Two strictly correlated electrons in a harmonic dot

In the continuous plane, two electrons have the angle-averaged density ρ of oscillator orbitals of unit length. By radial nodes and angular momentum, the occupations are 1 in (0, 0) and 1 in (0, 3). Pairs at distance d repel with w = 1/d. V is the least mean repulsion of any plan, a joint distribution of the two positions with density ρ.

Bounds on the repulsion are rounded outwards (lower ones down, upper ones up). Gaps come from the printed numbers.

The distance is at most r₁ + r₂, with equality on opposite sides of the centre. Its mean is therefore at most ∫rρ ≈ 1·0.88623 + 1·1.9386 ≈ 2.8248, and as w is falling and convex, V ≥ w(∫rρ) ≥ 0.354. Placing the second electron at −r₁ gives V ≤ ∫ρ/(4r) ≤ 0.582. Convexity also makes it best to match small radii with large ones, since swapping partners brings two distances closer together whenever one pair has both larger radii. With N(r) the mean number within r, the optimal plan has N(r₁) = t and N(r₂) = 2 − t, for t uniform in (0, 1). The two radii meet at r = 1.41.

To bound its energy, cut t into K equal slices. Since w is convex, a pair's mean repulsion in a slice is at least w at its mean distance (Jensen), and at most the chord of w there, drawn across all distances that the positions' ranges allow (w at the least, if they are unbounded). For K = 5, with the chords from unrounded radii:
t | inner radius | outer radius | mean distance | repulsion ≥ | ≤
0 to 0.2 | 0 to 0.472 | 2.36 to ∞ | 0.30784 + 2.6564 | 0.3373 | 0.4245
0.2 to 0.4 | 0.472 to 0.713 | 2.06 to 2.36 | 0.5953 + 2.199 | 0.3578 | 0.3612
0.4 to 0.6 | 0.713 to 0.941 | 1.84 to 2.06 | 0.82638 + 1.9460 | 0.3607 | 0.3632
0.6 to 0.8 | 0.941 to 1.17 | 1.62 to 1.84 | 1.0574 + 1.7290 | 0.3588 | 0.3612
0.8 to 1 | 1.17 to 1.41 | 1.41 to 1.62 | 1.291 + 1.516 | 0.3562 | 0.3586

Averaging over the slices, with the last upper bound standing for V in gap/V:
K | V ≥ | V ≤ | gap/V | time
1 | 0.354 | 0.712 | 101% | <0.01 s
2 | 0.354 | 0.444 | 25% | <0.01 s
5 | 0.35416 | 0.37374 | 5.5% | 0.01 s
20 | 0.35433 | 0.35673 | 0.68% | 0.03 s
100 | 0.354370 | 0.354627 | 0.073% | 0.1 s
500 | 0.354376 | 0.354409 | 0.0093% | 0.8 s

The dual certificate is the Kantorovich potential u, with u′(r) = w′(r + f), where f is the partner's radius, and u(∞) = 0. Then u(r₁) + u(r₂) − w(d) is greatest on the plan, where it equals 0.696, so V = ∫ρu − 0.696. Uncertified values:
r | N(r) | f | w(r + f) | u(r) | u(f)
0.1 | 0.010 | 3.17 | 0.306 | 0.688 | 0.314
0.23 | 0.052 | 2.78 | 0.332 | 0.674 | 0.354
0.4 | 0.148 | 2.463 | 0.349 | 0.655 | 0.390
0.6 | 0.303 | 2.19 | 0.358 | 0.629 | 0.425
0.77 | 0.450 | 2.00 | 0.361 | 0.607 | 0.449
0.94 | 0.599 | 1.84 | 0.360 | 0.585 | 0.471
1.1 | 0.736 | 1.69 | 0.358 | 0.565 | 0.489
1.3 | 0.907 | 1.51 | 0.356 | 0.539 | 0.513
1.5 | 1.085 | 1.31 | 0.356 | 0.514 | 0.538
1.7 | 1.273 | 1.089 | 0.359 | 0.488 | 0.566
2.1 | 1.630 | 0.678 | 0.360 | 0.436 | 0.619
2.5 | 1.868 | 0.377 | 0.348 | 0.386 | 0.657